LiH³⁺ along a magnetic field of 4.7e7 T

Nuclei of charges 3 and 1 are fixed on the z axis at −0.3 and 0.3, at distances r₁ and r₂ from the electron. In atomic units the nonrelativistic electron has H = ½(p + A)² − 100 − 3/r₁ − 1/r₂, with A = 100(−y, x, 0), so B = 200, and the lowest Landau level is at 0. In the 3D continuum, enclose E, the lowest level with L_z = −2.

Bounds, including those on constants and percentages, are rounded outwards (lower ones down, upper ones up), as are the least and greatest depths. Gaps and percentages come from the printed numbers.

A share 0.075 of p²/2 holds the united charge's level n = 3 at −(8/9)/0.075, and lowers the Landau level by 300(1 − √0.925) ≈ 11.5, so E ≥ −23.4.

The Landau level n costs 200n. Let Vₙ(z) be the attraction's element between levels 0 and n. A unit charge at the origin has V₀ = 10·[(3 − 4ζ² + 4ζ⁴)g + 6ζ − 4ζ³]/8, with ζ = 10·|z| and g = √π exp(ζ²) erfc ζ. That peaks at (3/8)√(100π) ≤ 6.65, where (Vₙ/V₀)² = 1/12, 3/128 and 5/512 for n = 1, 2, 3, and falls as 1/|z| − 0.015/|z|³. On n ≥ 1, a computed matrix norm gives 1/r ≤ 0.53n√B, so the attraction uses at most 4·0.53/√200 ≤ 0.15 of those levels' cost. Completing the square on them puts E between the lowest levels of the 1D wells V₀ (of all the nuclei) and
  W = V₀ + Y/0.85,  Y = Σ Vₙχₙ over all n ≥ 1.
Freezing z gives χₙ = Vₙ/(200n), and Schur's test allows the smoothed χₙ = (200n + ½p_z²)⁻¹Vₙ. The table's Y is summed from unrounded Vₙ.
z | axial attraction | V₀ | V₁ | V₂ | frozen Y | smoothed Y
−0.3 | ∞ | 21.5 | 5.79 | 3.1 | 0.20 | 0.17
0 | 13.3 | 11.6 | 0.769 | 0.11 | 0.0030 | 0.0036
0.3 | ∞ | 11.5 | 2.02 | 1.0 | 0.024 | 0.020
0.35 | 24.6 | 10.7 | 1.65 | 0.74 | 0.015 | 0.014
0.4 | 14.3 | 9.50 | 1.11 | 0.39 | 0.0066 | 0.0068
0.5 | 8.75 | 7.52 | 0.472 | 0.098 | 0.0011 | 0.0013
0.7 | 5.50 | 5.26 | 0.123 | 0.010 | 7.6e-5 | 8.6e-5
1.3 | 2.88 | 2.85 | 0.0144 | 2.1e-4 | 1.0e-6 | 1.1e-6
4.3 | 0.902 | 0.901 | 4.01e-4 | 4.4e-7 | 8.0e-10 | 8.1e-10

The nodes of u″ = −q²u, q² = 2(depth + ε), count the levels below ε. Take ε = −14.3 with the frozen W's greatest depth in each step, and ε = −11.7 with V₀'s least. Start from u′/u = 3.57 and 4.84, for the depths 7.91 and 0 further left, and carry q and u′/u unrounded.
z | greatest | q | final u′/u | least | q | final u′/u
−0.7 to −0.57 | 10.6 | 2.72i | 3.11 | 7.88 | 2.76i | 3.61
−0.57 to −0.5 | 12.9 | 1.67i | 2.72 | 10.5 | 1.55i | 3.02
−0.5 to −0.44 | 15.4 | 1.48 | 2.22 | 12.7 | 1.41 | 2.45
−0.44 to −0.4 | 17.5 | 2.53 | 1.80 | 15.3 | 2.68 | 1.97
−0.4 to −0.36 | 19.8 | 3.32 | 1.27 | 17.4 | 3.38 | 1.40
−0.36 to −0.31 | 21.7 | 3.85 | 0.488 | 19.5 | 3.95 | 0.569
−0.31 to −0.25 | 21.8 | 3.87 | −0.416 | 20.3 | 4.15 | −0.468
−0.25 to −0.21 | 20.5 | 3.52 | −0.931 | 18.3 | 3.63 | −1.02
−0.21 to −0.17 | 18.5 | 2.90 | −1.32 | 16.4 | 3.07 | −1.46
−0.17 to −0.12 | 16.6 | 2.14 | −1.66 | 14.5 | 2.37 | −1.88
−0.12 to −0.05 | 14.6 | 0.775 | −1.92 | 12.5 | 1.26 | −2.29
−0.05 to 0.1 | 12.6 | 1.84i | −1.98 | 10.7 | 1.41i | −3.01
0.1 to 0.3 | 11.6 | 2.32i | −1.55 | 10.7 | 1.41i | −6.34
Beyond 0.3 the depths 11.5 and 0 add a node if u′/u < −2.37 and −4.84. With 0 and 1 nodes, −14.3 ≤ E ≤ −11.7.

With fine steps, and χ₁ to χ_N smoothed and used in the trial f(z)(|0⟩ + Σχₙ|n⟩):
N | lower | upper | gap/binding | seconds
0 | −13.162 | −13.096 | 0.50% | 0.4
1 | −13.157 | −13.136 | 0.16% | 0.4
3 | −13.156 | −13.142 | 0.11% | 0.4
10 | −13.156 | −13.142 | 0.11% | 0.5
40 | −13.156 | −13.142 | 0.11% | 0.4
Relative gaps use the electron's binding energy at the best upper bound, 13.142, or about 358 eV. The adiabatic approximation, which keeps V₀ alone, has its level between −13.097 and −13.096. So the fine steps account for a gap of at most 0.0077%, and that approximation misses between 0.34% and 0.46% of the binding. The binding energy is overstated 1.78 times by the shared kinetic energy.

The adiabatic state has ⟨V₀⟩ ≈ 15.3, ⟨z⟩ ≈ −0.24 and √⟨z²⟩ ≈ 0.353 (uncertified), and rms distance from the axis √(6/200) ≈ 0.173.

At spacing R the nuclei repel with 3/R:
R | E from | to | total from | to
0.15 | −15.50 | −15.47 | 4.50 | 4.53
0.3 | −14.65 | −14.63 | −4.65 | −4.63
0.45 | −13.81 | −13.79 | −7.15 | −7.12
0.6 | −13.16 | −13.14 | −8.16 | −8.14
0.9 | −12.42 | −12.39 | −9.09 | −9.05
1.2 | −12.07 | −12.05 | −9.57 | −9.55
2.4 | −11.62 | −11.60 | −10.37 | −10.35
These points don't bracket a minimum. A lone Li²⁺ with L_z = −2 has its lowest level between −11.20 and −11.18, below every total here.